Choosing moments to bound the energy of a C₁₅H₉ radical with three pentagons and one hexagon in the Hubbard model

The molecule is C₁₅H₉, with the SMILES [CH]1C=CC2=C1C1=CC=CC1=C1C=CC=C21. Its 15 carbons, numbered in that order, have one π orbital each, and the 18 bonds are 1–2–…–15, 1–5, 4–15, 6–10 and 11–15. The Hamiltonian is H = −t Σ hᵢⱼ + U Σ nᵢ↑nᵢ↓, where hᵢⱼ = Σσ (c†ᵢσ cⱼσ + h.c.) hops along a bond. Here t = 1 and U = 2, so energies are in units of t.

E₀ is the lowest energy of this finite lattice model with 15 π electrons. Which of nine families of constraints raise a lower bound on it most cheaply?

Bounds are rounded outwards (lower ones down, upper ones up). Unless stated otherwise, gaps and percentages come from the printed numbers.

The Hückel levels are −2.562, −1.956 (twice), −1 (three times), −0.414, −0.209 (twice), 1.338 (twice), 1.562, 1.827 (twice) and 2.414, so 15 free electrons leave an open shell, with one in the two orbitals at −0.209, at a total of −19.99. With the interaction, the best determinant found gives E₀ ≤ −12.728, and a matrix-product state of bond dimension 200 gives E₀ ≤ −13.534. Their difference, 0.806, serves as the correlation energy.

A ground state chosen with total Sᶻ = ½ makes the matrix ⟨A†B⟩ positive semidefinite for A, B in any list of operators, and has ⟨A†(Σnᵢ − 15)⟩ = ⟨A†(Sᶻ − ½)⟩ = 0, so the least ⟨H⟩ under these conditions is a lower bound. The first list has 1, cᵢσ, nᵢ, nᵢ↑nᵢ↓, cᵢ↑cᵢ↓, the spins Sᵢ and their adjoints. Averaging over the six permutations of the atoms that preserve H leaves 261 unknown moments, and the bound is −19.969. No state has the optimal moments found. They make atom 2 empty, single and double with probabilities p₀ = 0.000, p₁ = 1.000 and p₂ = 0.000, for which Cauchy–Schwarz limits √(⟨h₁₂⟩² + ⟨h₂₃⟩²) to √(8p₁)(√p₀ + √p₂) = 0.00, yet they have √(1.253² + 1.253²) = 1.77.

At atom 4 the equations of motion are
  [c₄↑, H] = −c₃↑ − c₅↑ − c₁₅↑ + 2n₄↓c₄↑,
  [n₄↓c₄↑, H] = 2n₄↓c₄↑ − (n₄↓c₃↑ − S⁻₄c₃↓ + c†₃↓c₄↑c₄↓) − (n₄↓c₅↑ − S⁻₄c₅↓ + c†₅↓c₄↑c₄↓) − (n₄↓c₁₅↑ − S⁻₄c₁₅↓ + c†₁₅↓c₄↑c₄↓).
They suggest some of these nine candidates, each taken together with adjoints, spin-rotated images and i ↔ j:
- Hubbard operators: nᵢ↓cᵢ↑ on the 15 atoms
- bond hops: c†ᵢσ cⱼσ′ on the 18 bonds
- spin-dressed electrons: Sᶻᵢcⱼ↑ + S⁻ᵢcⱼ↓ on the 18 bonds
- charge-dressed electrons: nᵢcⱼ↑ on the 18 bonds
- spin-3/2 operators: S⁺ᵢcⱼ↓ on the 18 bonds
- spin-dressed Hubbard operators: Sᶻᵢ(nⱼ↓ − ½)cⱼ↑ + S⁻ᵢ(nⱼ↑ − ½)cⱼ↓ on the 18 bonds
- distant spin dressings: Sᶻᵢcₖ↑ + S⁻ᵢcₖ↓ on the 27 pairs i, k two bonds apart
- distant pairs: cᵢσ cₖσ′ on the 27 pairs i, k two bonds apart
- two-site density matrices: ρ ⪰ 0 on the 18 bonds

Each round tries every candidate left. The table gives the share of the remaining gap that it closes, and in brackets the moments that it adds. Of those that close at least 2% and a third of the round's largest share, the best per added moment is kept. A row ends when its family is kept, and too large means over 3500 moments. Nothing tried in round 5 reaches 2%, so we stop there. Figures for sets whose bounds aren't printed use unrounded values.

candidate | round 1 | round 2 | round 3 | round 4 | round 5
Hubbard operators | 81% (112) | 73% (92)
bond hops | 63% (645) | 48% (633) | 0% (633) | 3% (592) | 1% (533)
spin-dressed electrons | 0% (401) | 31% (381) | 48% (537)
charge-dressed electrons | 48% (388) | 27% (368) | 10% (524) | 2% (877) | too large
spin-3/2 operators | <0.1% (614) | 4% (596) | 0.3% (752) | 5% (1027) | too large
spin-dressed Hubbard operators | 0% (424) | 7% (404) | 10% (537) | 8% (859) | too large
distant spin dressings | 0% (762) | 14% (762) | 32% (960) | 29% (1547)
distant pairs | 2% (512) | 9% (512) | 0% (494) | 2% (494) | 0% (453)
two-site density matrices | 29% (20)

round | added | moments | largest block | seconds for the kept set | E₀ ≥ | gap/correlation energy
1 | two-site density matrices | 281 | 23 | 0.3 | −18.131 | 570%
2 | Hubbard operators | 373 | 23 | 0.4 | −14.762 | 152%
3 | spin-dressed electrons | 910 | 34 | 2.5 | −14.168 | 79%
4 | distant spin dressings | 2457 | 61 | 28 | −13.983 | 56%

The spin-dressed electrons work together with the two-site density matrices: they raise the bound by under 0.001 in round 1, but by 1.413 in round 2. Once the Hubbard operators are in, the gain from bond hops falls from 2.222 to under 0.001. Leaving one family out of the final set multiplies its gap by 1.00 (two-site density matrices), 6.7 (Hubbard operators), 1.86 (spin-dressed electrons) and 1.41 (distant spin dressings).

Here are some uncertified moments of the optima found, beside the symmetry-averaged trial state's. Some spin correlations are left out.

moment | round 1 | round 2 | round 4 | trial state
⟨n₁⟩ | 1.005 | 0.998 | 1.006 | 1.011
⟨n₂⟩ | 0.995 | 1.004 | 1.002 | 1.009
⟨n₄⟩ | 0.997 | 1.000 | 0.993 | 0.984
⟨n₁↑n₁↓⟩ | 0.065 | 0.125 | 0.156 | 0.171
⟨n₂↑n₂↓⟩ | 0.060 | 0.142 | 0.160 | 0.179
⟨n₄↑n₄↓⟩ | 0.055 | 0.149 | 0.173 | 0.184
⟨h₁₂⟩ | 1.231 | 1.183 | 1.168 | 1.187
⟨h₁₅⟩ | 1.113 | 1.030 | 1.041 | 1.011
⟨h₄₅⟩ | 0.786 | 0.887 | 0.797 | 0.770
⟨h₄,₁₅⟩ | 1.171 | 0.988 | 1.082 | 1.122
⟨S₁·S₂⟩ | – | – | −0.256 | −0.235
⟨S₁·S₅⟩ | – | – | −0.198 | −0.162
⟨S₄·S₅⟩ | – | – | −0.091 | −0.074
⟨S₄·S₁₅⟩ | – | – | −0.177 | −0.188

With the multipliers checked in interval arithmetic, the families kept give −13.983 ≤ E₀ ≤ −13.534. For other values of U, here is the bracket with the first list and Hubbard operators, and the share of it that one more family closes.

U | 1 | 4 | 8 | 16
E₀ ≤ | −16.430 | −9.258 | −5.252 | −2.728
E₀ ≥ | −17.061 | −11.333 | −7.358 | −4.106
bond hops | 0% | 0% | 0% | 0%
spin-dressed electrons | 42% | 48% | 52% | 58%
charge-dressed electrons | 10% | 12% | 12% | 8%
spin-3/2 operators | <0.1% | 0.4% | 0.4% | 0.2%
spin-dressed Hubbard operators | 6% | 19% | 38% | 56%
distant spin dressings | 34% | 23% | 16% | 8%
distant pairs | 0% | 0% | 0% | 0%
two-site density matrices | 0% | 0% | 0% | 0%